Density-matrix conditions for a seven-site piece of the triangular lattice in the Hubbard model

The sites, with one orbital each, lie on a triangular grid:

 1   2   3   4
   5       6   7

The nine nearest-neighbour bonds are 1–2–3–4, 6–7, 1–5, 2–5, 3–6, 4–6 and 4–7. The Hamiltonian is H = −t Σ hᵢⱼ + Σ εᵢnᵢ + U Σ nᵢ↑nᵢ↓, where hᵢⱼ = Σσ (c†ᵢσ cⱼσ + h.c.) hops along a bond. Here t = −1 and U = 3, so energies are in units of |t|. The site energy εᵢ is −3 on site 2, and 0 elsewhere.

We bound E₀, the lowest energy of this finite lattice model with eight electrons and any spin, by minimizing ⟨H⟩ under conditions that every two-electron density matrix obeys. The dual solutions are verified in interval arithmetic.

Bounds are rounded outwards (lower ones down, upper ones up). Gaps, gains and their percentages come from the printed numbers.

The one-electron levels are −3.730, −1.449, −1 (twice), 0.096, 1.475 and 2.608, so eight free electrons close a shell below a gap of 1.096. The best determinant found, which breaks spin symmetry with |n↑ − n↓| up to 0.73, gives E₀ ≤ −7.130 and a Lanczos vector of spin 0 over 1225 determinants gives E₀ ≤ −7.847, a correlation energy of 0.717.

Averaged over spin rotations and the four permutations of the sites that preserve H, the one- and two-electron density matrices have 287 distinct entries, which fix ⟨H⟩ and are tied by ⟨Σnᵢ⟩ = 8 and ⟨c†c(Σnᵢ − 8)⟩ = 0. Condition D asks for ⟨A†A⟩ ≥ 0 for every combination A of products cc, which gives blocks of 28 singlet and 21 triplet pairs. Alone, it lets all 28 electron pairs take the ground state of two electrons with the one-body terms divided by 7. That energy is at least −0.7524 for a singlet and −0.7399 for a triplet, so E₀ ≥ 28×(−0.7524) = −21.0672. This puts 5.44 electrons in one orbital.

Q does the same for c†c†, and G for c†c less a constant, with 49 charge and 49 spin operators. T1 and T2 ask for ⟨A†A + AA†⟩ ≥ 0 with A made of ccc or of c†cc, in which three-electron terms cancel; T2 has 343 spin-½ and 147 spin-3/2 operators. Symmetry splits the blocks further.

conditions | largest block | seconds | E₀ ≥ | gap/correlation energy
DQ | 17 | 0.1 | −8.787 | 131%
DG | 27 | 0.2 | −8.203 | 50%
DQG | 27 | 0.2 | −8.015 | 23%
DQG + T1 | 50 | 0.4 | −7.909 | 8.6%
DQG + T2 terms within a bond | 35 | 0.2 | −8.014 | 23%
DQG + T2 terms on any two sites | 71 | 0.3 | −7.977 | 18%
DQG + T1 + T2 | 155 | 2.3 | −7.864 | 2.4%

The optima found violate the missing conditions by these lowest eigenvalues, for A with a unit vector of coefficients over distinct products of spin orbitals.

optimum | Q (singlet, triplet) | G (charge, spin) | T1 (spin ½, 3/2) | T2 (spin ½, 3/2)
D | −3.0, −3.0 | −11, −16 | −3.0, −3.0 | −16, −16
DQ | imposed | −0.22, −0.24 | −0.080, −0.057 | −0.34, −0.25
DG | −0.12, −0.024 | imposed | −0.14, −0.034 | −0.13, −0.039
DQG | imposed | imposed | −0.041, −0.022 | −0.044, −0.030
DQG + T1 | imposed | imposed | imposed | −0.014, −0.014

A most violated T2 operator at the DQG optimum has 1%, 63% and 36% of its weight on one, two and three sites. Of the 0.151 that T1 and T2 gain together, T1 alone brings 70% and T2 within bonds 1%. Taking one block out of DQG lowers its unrounded bound by 0.156 for Q's singlets, 0.142 for G's spin block, 0.081 for D's singlets, 0.016 for G's charge block, 0.009 for Q's triplets and 0.006 for D's triplets. Some of the uncertified optimal moments compare with the symmetry-averaged trial state's as follows.

moment | DQ | DQG | all five | trial state
⟨n₁⟩ | 1.091 | 1.102 | 1.099 | 1.098
⟨n₂⟩ | 1.621 | 1.656 | 1.658 | 1.662
⟨n₃⟩ | 0.916 | 0.912 | 0.836 | 0.817
⟨n₄⟩ | 1.153 | 1.135 | 1.206 | 1.224
⟨n₇⟩ | 0.974 | 0.957 | 0.896 | 0.878
⟨n₁↑n₁↓⟩ | 0.138 | 0.194 | 0.194 | 0.194
⟨n₂↑n₂↓⟩ | 0.623 | 0.664 | 0.673 | 0.678
⟨n₃↑n₃↓⟩ | 0.057 | 0.085 | 0.074 | 0.070
⟨n₄↑n₄↓⟩ | 0.184 | 0.204 | 0.286 | 0.303
⟨n₇↑n₇↓⟩ | 0.074 | 0.084 | 0.069 | 0.064
⟨h₁₂⟩ | −0.776 | −0.807 | −0.774 | −0.769
⟨h₁₅⟩ | −1.543 | −1.513 | −1.547 | −1.557
⟨h₂₃⟩ | −0.771 | −0.698 | −0.768 | −0.776
⟨h₃₄⟩ | −0.744 | −0.749 | −0.729 | −0.721
⟨h₄₆⟩ | −1.049 | −0.969 | −1.308 | −1.394
⟨S₁·S₂⟩ | −0.118 | −0.083 | −0.067 | −0.065
⟨S₁·S₅⟩ | −0.803 | −0.440 | −0.458 | −0.462
⟨S₂·S₃⟩ | −0.146 | −0.058 | −0.069 | −0.068
⟨S₃·S₄⟩ | −0.158 | −0.137 | −0.073 | −0.054
natural occupation 3 | 1.863 | 1.812 | 1.860 | 1.876
natural occupation 4 | 1.677 | 1.620 | 1.792 | 1.791
natural occupation 5 | 0.384 | 0.508 | 0.299 | 0.240
natural occupation 6 | 0.113 | 0.118 | 0.117 | 0.116

As U varies, the first three rungs give these lower bounds.

U | best determinant | trial spin | E₀ ≤ | DQ | DG | DQG | last gap/correlation energy
−4 | −25.405 | 0 | −26.210 | −70.135 | −26.301 | −26.272 | 7.7%
1 | −11.8494 | 0 | −11.9455 | −12.137 | −11.9585 | −11.9506 | 5.3%
2 | −9.377 | 0 | −9.773 | −10.311 | −9.888 | −9.817 | 11%
4 | −5.437 | 0 | −6.209 | −7.464 | −6.765 | −6.497 | 37%
8 | −0.169 | 0 | −0.983 | −2.857 | −2.386 | −1.448 | 57%
16 | 8.557 | 0 | 7.932 | 5.525 | 3.738 | 7.200 | 117%